Casimir bounds for a Heisenberg magnet on an infinite decorated chain of three sites per cell

Site i has spin sᵢ and spin vector Sᵢ (ħ = 1). H is the sum of h over all shifts of the site numbers by multiples of 3. Enclose the ground-state energy per cell, e₀, for
  (a) h = 5S₁·S₃ + 3S₁·S₄ + 5S₂·S₃ + 3S₂·S₅ + 3S₃·S₄ + 3S₃·S₅, with all spins 1/2
  (b) h = 2S₁·S₃ + 4S₁·S₄ + S₂·S₃ + 4S₂·S₅ + 2S₃·S₄ + 2S₃·S₅, with spin 5/2 on sites 1 and 2; 1/2 on site 3
  (c) h = 3S₁·S₃ + 2S₁·S₄ + S₂·S₃ + 2S₂·S₅ + 2S₃·S₄ + 2S₃·S₅, with all spins 1/2

Bounds are rounded outwards (lower ones down, upper ones up). Percentages come from the rounded numbers as printed.

(a) Giving each term its own lowest eigenvalue, e₀ ≥ −33/2. Larger blocks can do better, and the addition of angular momenta solves some of them. Translates of a term count as the same term.

If the spins of two groups of sites add up to p ≥ q, the scalar product of their spin vectors is at least −q(p + 1). Allowing stars (a site with some of its neighbours), write h as the sum of the left sides in
  (3/2)S₄·(S₁ + S₃ + S₆ + S₇) ≥ −(3/2)·(1/2)·3 = −9/4
  (3/2)S₅·(S₂ + S₃ + S₆ + S₈) ≥ −9/4
  2S₃·(S₁ + S₂) ≥ −2·(1/2)·2 = −2
  (3/2)S₃·(S₁ + S₂ + S₄ + S₅) ≥ −9/4
The shared terms add up: (3/2)·2 = 3 for S₁·S₄, S₂·S₅; 3/2 + 3/2 = 3 for S₃·S₄, S₃·S₅; 3/2 + 2 + 3/2 = 5 for S₁·S₃, S₂·S₃. So e₀ ≥ −35/4 = −8.75.

Over all pairs of a group with total spin S, Σ Sᵢ·Sⱼ = [S(S+1) − Σ sᵢ(sᵢ+1)]/2. Allowing fully connected groups, write h as the sum of the left sides in
  2S₃·(S₁ + S₂) ≥ −2
  3[S₁·S₃ + S₁·S₄ + S₃·S₄] ≥ 3(3/4 − 3·(3/4))/2 = −9/4
  3[S₂·S₃ + S₂·S₅ + S₃·S₅] ≥ −9/4
Here 2 + 3 = 5 for S₁·S₃, S₂·S₃. So e₀ ≥ −13/2 = −6.5. Allowing bipartite blocks (two groups with every bond between them) gains nothing.

For an upper bound, take the state, repeated every six sites, with
  S₃ and S₁ + S₂ (spin 1) coupled to spin 1/2 up, with scalar product −1 and ⟨S₁ᶻ⟩ = ⟨S₂ᶻ⟩ = 1/3, ⟨S₃ᶻ⟩ = −1/6
  S₆ and S₄ + S₅ (spin 1) coupled to spin 1/2 down, with scalar product −1 and ⟨S₄ᶻ⟩ = ⟨S₅ᶻ⟩ = −1/3, ⟨S₆ᶻ⟩ = 1/6
In a group of sites at its largest spin p, Sᵢ acts as sᵢ/p times the group's spin, and an inner bond gives sᵢsⱼ. The moments follow from a rule: if spins p and q are coupled to total spin S with Sᶻ = S, the first has the mean z component [S(S+1) + p(p+1) − q(q+1)]/(2S + 2). A bond between separate factors of the state gives ⟨Sᵢᶻ⟩⟨Sⱼᶻ⟩. Two cells give e₀ ≤ [5·(−1/2) + 3·(1/3)·(−1/3) + 5·(−1/2) + 3·(1/3)·(−1/3) + 3·(−1/6)·(−1/3) + 3·(−1/6)·(−1/3) + 5·(−1/2) + 3·(−1/3)·(1/3) + 5·(−1/2) + 3·(−1/3)·(1/3) + 3·(1/6)·(1/3) + 3·(1/6)·(1/3)]/2 = −16/3 ≤ −5.3333.

Hence −6.5 ≤ e₀ ≤ −5.3333, a gap of 22% of the trial energy's depth below the spectrum's mean (at 0). A ring of 12 sites gives −5.843 (uncertified).

(b) Term by term, e₀ ≥ −329/4.

Allowing stars, write h as the sum of the left sides in
  2S₄·(S₁ + S₃ + S₆ + S₇) ≥ −2·(5/2)·7 = −35
  S₅·(S₂ + S₃ + S₈) ≥ −(5/2)·(13/2) = −65/4
  S₅·(S₂ + S₃ + S₆ + S₈) ≥ −(5/2)·7 = −35/2
Here 2·2 = 4 for S₁·S₄; 1·2 + 1·2 = 4 for S₂·S₅; 1 + 1 = 2 for S₃·S₅. So e₀ ≥ −275/4 = −68.75.

Allowing fully connected groups, write h as the sum of the left sides in
  S₄·(S₁ + S₇) ≥ −(5/2)·6 = −15
  (1/2)S₅·(S₂ + S₈) ≥ −(1/2)·(5/2)·6 = −15/2
  S₅·(S₂ + S₃ + S₈) ≥ −65/4
  2[S₁·S₃ + S₁·S₄ + S₃·S₄] ≥ 2(3/4 − 2·(35/4) − 3/4)/2 = −35/2
  S₂·S₃ + S₂·S₅ + S₃·S₅ ≥ (3/4 − 2·(35/4) − 3/4)/2 = −35/4
Here 1·2 + 2 = 4 for S₁·S₄; (1/2)·2 + 1·2 + 1 = 4 for S₂·S₅; 1 + 1 = 2 for S₃·S₅. So e₀ ≥ −65. Allowing bipartite blocks gains nothing.

For an upper bound, take the state, repeated every six sites, with
  S₁ᶻ = S₂ᶻ = 5/2, S₃ᶻ = 1/2, S₄ᶻ = S₅ᶻ = −5/2, S₆ᶻ = −1/2
Two cells give e₀ ≤ [2·(5/2)·(1/2) + 4·(5/2)·(−5/2) + (5/2)·(1/2) + 4·(5/2)·(−5/2) + 2·(1/2)·(−5/2) + 2·(1/2)·(−5/2) + 2·(−5/2)·(−1/2) + 4·(−5/2)·(5/2) + (−5/2)·(−1/2) + 4·(−5/2)·(5/2) + 2·(−1/2)·(5/2) + 2·(−1/2)·(5/2)]/2 = −205/4 = −51.25.

Hence −65 ≤ e₀ ≤ −51.25, a gap of 27% of the trial energy's depth below the spectrum's mean (at 0).

(c) Term by term, e₀ ≥ −9.

Allowing stars, write h as the sum of the left sides in
  S₁·S₃ ≥ −(1/2)·(3/2) = −3/4
  S₄·(S₁ + S₃ + S₆ + S₇) ≥ −(1/2)·3 = −3/2
  S₅·(S₂ + S₃ + S₈) ≥ −(1/2)·(5/2) = −5/4
  S₃·(S₁ + S₂ + S₄ + S₅) ≥ −3/2
Here 1 + 1 + 1 = 3 for S₁·S₃; 1·2 = 2 for S₁·S₄, S₂·S₅; 1 + 1 = 2 for S₃·S₄, S₃·S₅. So e₀ ≥ −5.

Allowing fully connected groups, write h as the sum of the left sides in
  (1/2)S₁·S₃ ≥ −(1/2)·(1/2)·(3/2) = −3/8
  (1/2)S₅·(S₂ + S₃ + S₈) ≥ −(1/2)·(1/2)·(5/2) = −5/8
  (1/2)S₃·(S₁ + S₅) ≥ −(1/2)·(1/2)·2 = −1/2
  2[S₁·S₃ + S₁·S₄ + S₃·S₄] ≥ 2(3/4 − 3·(3/4))/2 = −3/2
  S₂·S₃ + S₂·S₅ + S₃·S₅ ≥ (3/4 − 3·(3/4))/2 = −3/4
Here 1/2 + 1/2 + 2 = 3 for S₁·S₃; (1/2)·2 + 1 = 2 for S₂·S₅; 1/2 + 1/2 + 1 = 2 for S₃·S₅. So e₀ ≥ −15/4 = −3.75. Allowing bipartite blocks gains nothing.

For an upper bound, take the state, repeated every six sites, with
  the singlets S₁·S₃ = S₂·S₅ = S₄·S₆ = −3/4
Two cells give e₀ ≤ [3·(−3/4) + 2·(−3/4) + 3·(−3/4)]/2 = −3.

Hence −3.75 ≤ e₀ ≤ −3, a gap of 25% of the trial energy's depth below the spectrum's mean (at 0). A ring of 12 sites gives −3.364.